Is there a gap in a chain of 4 species with biased exchange?

Each site of an infinite chain has the states |0⟩, |1⟩, |2⟩, |3⟩, and H = Σhᵢ, where hᵢ acts on 2 consecutive sites as P₁ + P₂ + 2P₃ + P₄ + 2P₅ + (1/2)P₆, with orthogonal projectors on
P₁: |02⟩ − 3|20⟩
P₂: |03⟩ − 2|30⟩
P₃: |12⟩ − 2|21⟩
P₄: |13⟩ − 4|31⟩
P₅: 2|23⟩ − 3|32⟩
P₆: the span of |11⟩, |22⟩, |33⟩
Bound Δ, the infimum of the positive spectrum over all finite defects and domain walls between zero-energy states.

All bounds are rounded outwards (lower ones down, upper ones up). The percentage width comes from the printed bounds, as does the percentage after “at least”, which is rounded down.

The moves conserve the counts N(1), N(2) and N(3). Up to period 3, the repeating patterns on which no term acts are 0, 01 and 001.

Upper bounds. H maps a finite defect in such patterns only to other shapes and positions of it, and any positive level among these is at least Δ (z is the Bloch phase per step, tried at ±1). A search of hundreds of defects for low levels gave these examples:
- …000 2 000… only hops, in steps of 1. On it 10H = 10 − 3z − 3z⁻¹. At z = 1 this is 2/5.
- …0101 2 0101… and …1010 2 1010… form a closed class, which travels in steps of 2. On it 10H = [[13,−8−3z⁻¹], [−8−3z,17]]. At z = 1 the lowest level is (3 − √5)/2 ≤ 0.3820.
- …000 3 000… only hops, in steps of 1. On it 5H = 5 − 2z − 2z⁻¹. At z = 1 this is 1/5.

On 3 sites, h₁+h₂ splits the strings on which it acts into connected classes. Those with the lowest nonzero levels are:
003 030 300: [[1,−2,0], [−2,5,−2], [0,−2,4]]/5, eigenvalues 0, 3/5, 7/5
011 (and 1 more with this spectrum): 1/2
013 031 301: [[5,−20,0], [−20,97,−34], [0,−34,68]]/85, characteristic polynomial x(85x² − 170x + 69), eigenvalues 0, (85 − 4√85)/85, (85 + 4√85)/85
022 202 220: [[6,−3,0], [−3,10,−3], [0,−3,14]]/10, characteristic polynomial (x − 1)(50x² − 100x + 33), eigenvalues (10 − √34)/10, 1, (10 + √34)/10
033 303 330: [[7,−4,0], [−4,10,−4], [0,−4,13]]/10, characteristic polynomial (x − 1)(100x² − 200x + 59), eigenvalues (10 − √41)/10, 1, (10 + √41)/10
112 121 211 (and 1 more with this spectrum): [[9,−8,0], [−8,20,−8], [0,−8,21]]/10, characteristic polynomial 100x³ − 500x² + 661x − 186, eigenvalues 0.385, 1.61, 3.01
113 131 311 (and 1 more with this spectrum): [[19,−8,0], [−8,34,−8], [0,−8,49]]/34, characteristic polynomial (x − 1)(1156x² − 2312x + 803), eigenvalues (34 − √353)/34, 1, (34 + √353)/34
223 232 322 (and 1 more with this spectrum): [[29,−24,0], [−24,52,−24], [0,−24,49]]/26, characteristic polynomial 676x³ − 3380x² + 4325x − 1114, eigenvalues 0.343, 1.54, 3.12

A short certificate, checked exactly, is M = 0.65{h₁,h₂} + 0.35{h₂,h₃} + {h₁,h₃} + ΣᵢΣ_P aᵢ(P) g(P) Pᵢ ≥ 0, where h = Σg(P) P:
projector | g | a₁, a₂, a₃ | g − Σa
P₁ | 1 | 0.3, 0.4, 0.11 | 0.19
P₂ | 1 | 0.27, 0.4, 0.14 | 0.19
P₃ | 2 | 0.75, 0.9, 0.16 | 0.19
P₄ | 1 | 0.2, 0.4, 0.21 | 0.19
P₅ | 2 | −0.1, 1.2, 0.71 | 0.19
P₆ | 1/2 | 0.08, 0.15, 0.08 | 0.19
The anticommutators have total weight 1 at each distance up to 2, as in H², and farther terms commute and have products ≥ 0. So the translates of M add up to at most H² − 0.19H, and Δ ≥ 0.19.

Lower bounds. Let εₘ be the least nonzero level of m consecutive terms with open ends. Terms more than 1 apart commute, so their products are ≥ 0, and ‖h‖ ≤ 2. Squaring the block and adding its translates, as Knabe did, then gives Δ ≥ (mεₘ − 2)/(m − 1), which no length below makes positive. More flexibly, a semidefinite program makes Σᵢⱼhᵢhⱼ/(m − |i − j|) − γΣhᵢ/m + Y⊗1 − 1⊗Y ≥ 0 on the block, where Y acts on the excited states of m − 1 terms, within each class of strings that they connect. Over all translates Y cancels and only distant products are missing, so H² ≥ γH and Δ ≥ γ.
m | largest matrix | εₘ ≥ | in the class of | unknowns in Y | γ | seconds
2 | 6 | 0.3434 | 223 | 8 | 0.134 | 0.08
3 | 12 | 0.2801 | 1223 | 101 | 0.199999 | 0.2
4 | 30 | 0.2625 | 00233 | – | not run | 0.1
5 | 90 | 0.2468 | 000233 | – | not run | 0.3

What mattered at m = 3. Each version of that inequality is limited by a worst block state (uncertified), whose products at distance 0, 1, … add up to about the best γ, in units of its energy. With Y = 0 it has 17, 36, 47% of its energy on successive terms, whereas Y forces equal shares.
version | % of its energy in the leading parts of h | products by distance | γ
Y = 0 | P₆: 68, P₂: 17, P₅: 15, the rest: <1 | 0.8102, −0.7457, 0.0006 | 0.0650
no products beyond distance 1 | P₂: 100 | 1.000, −0.800 | 0.199999
full | P₂: 100 | 1.000, −0.800, ≈0 | 0.199999

So 0.199999 ≤ Δ ≤ 1/5, a width of under 0.001% of the upper bound. The level ε₅ exceeds Δ by at least 23%.